Two bosons and an impurity in a one-dimensional trap

Two identical bosons A of mass 3 and an atom B of mass 1 move on a continuous line, each in a harmonic trap with ħ = ω = 1. Pairs repel by gδ(x − x′), with g(AA) = 2 and g(AB) = 2. E is the lowest level of even parity of the internal motion, without the centre of mass's ½.

Bounds are rounded outwards (lower ones down, upper ones up). Gaps come from the printed numbers.

In mass-scaled coordinates this is a plane oscillator, where a pair of reduced mass μ makes a δ line of strength γ = g√μ: 2√(3/2) = 2.4495 for AA and 2√(3/4) = 1.7321 for AB. Each ordering fills a wedge of angle φ, with cos²φ = (3/2) × (3/4)/3² = 1/8 (69.295°) for AAB and cos²φ = (3/4) × (3/4)/1² = 9/16 (41.410°) for ABA. Free levels are 1, 3, 3, 5, 5, 5, 7, 7, …, and hard cores on all three pairs give 1 + 180°/69.295° in AAB, so 1 ≤ E ≤ 3.598.

In the free state with (0, 0) quanta along and across AA, √π V = 2.4495 + 2 × 1.7321 ≈ 5.914, so first order estimates 1 + 5.914/√π = 4.337, beyond even the hard-core value.

Weinstein weakens each line by letting it act on only n Hermite modes. With G their free resolvent, each negative eigenvalue of 1/γ + G(ε) is a level lifted above ε. Take ε = 2.22 and the mode exp(−x²/2), which leaves 1.72 for the motion across. On one line G = Γ(−0.61)/2Γ(−0.11) = 0.1906. Between lines √π G = Σⱼ C(2j, j) 4⁻ʲ cos²ʲφ/(2j + 1 − ε):
AA and AB: −1/1.22 + (1/16)/0.78 + (3/512)/2.78 + (5/8192)/4.78 + 6.68×10⁻⁵/6.78 + …, so the whole series gives G = −0.4160
AB and the other AB: −1/1.22 + (9/32)/0.78 + (243/2048)/2.78 + 0.0556/4.78 + 0.0274/6.78 + …, so G = −0.2245.
On AA and the normalized sum of the AB modes (whose coupling to AA gains √2), 1/γ + G = [[0.4082 + 0.1906, −0.5883], [−0.5883, 0.5774 + 0.1906 − 0.2245]], with eigenvalues −0.018 and 1.16. Of one free level under 2.22, none can stay, so E ≥ 2.22. At 2.27, [[0.644, −0.558], [−0.558, 0.621]] lifts zero of one, too few.

Rayleigh–Ritz with polynomials in each wedge's polar coordinates gives upper bounds. Gaps are relative to the shift from 1, about 1.61.
n | trial functions | lower | upper | gap | time
1 | 6 | 2.22 | 2.70 | 30% | 40 ms
2 | 15 | 2.575 | 2.615 | 2.5% | 50 ms
4 | 45 | 2.6070 | 2.6133 | 0.39% | 60 ms
8 | 91 | 2.6117 | 2.6133 | 0.099% | 90 ms
16 | 191 | 2.61285 | 2.61329 | 0.027% | 0.16 s
32 | 305 | 2.61314 | 2.61329 | 0.0093% | 0.36 s
So 2.61314 ≤ E ≤ 2.61329. Eight modes give 1.904 without AA (whose trial ⟨V⟩ is 0.293) and 1.638 without AB (whose trial ⟨V⟩ is 0.426).

The same methods enclose the other low levels of this symmetry.
level | free | bounds (lower at n = 8) | all cores hard
second | 3 | [4.08827, 4.08844] | 1 + 180°/41.410° ≈ 5.347 in ABA
third | 3 | [4.4598, 4.4643] | 3 + 180°/69.295° ≈ 5.598 in AAB
fourth | 5 | [5.520825, 5.520854] | 1 + 360°/69.295° ≈ 6.195 in AAB
fifth | 5 | [6.01409, 6.01455] | 3 + 180°/41.410° ≈ 7.347 in ABA
sixth | 5 | [6.3443, 6.3530] | 5 + 180°/69.295° ≈ 7.598 in AAB

Scaling all couplings:
g(AA), g(AB) | lower at n = 16 | upper
0.2, 0.2 | 1.304089 | 1.304102
1, 1 | 2.10328 | 2.10358
4, 4 | 3.04723 | 3.04753
20, 20 | 3.486333 | 3.486381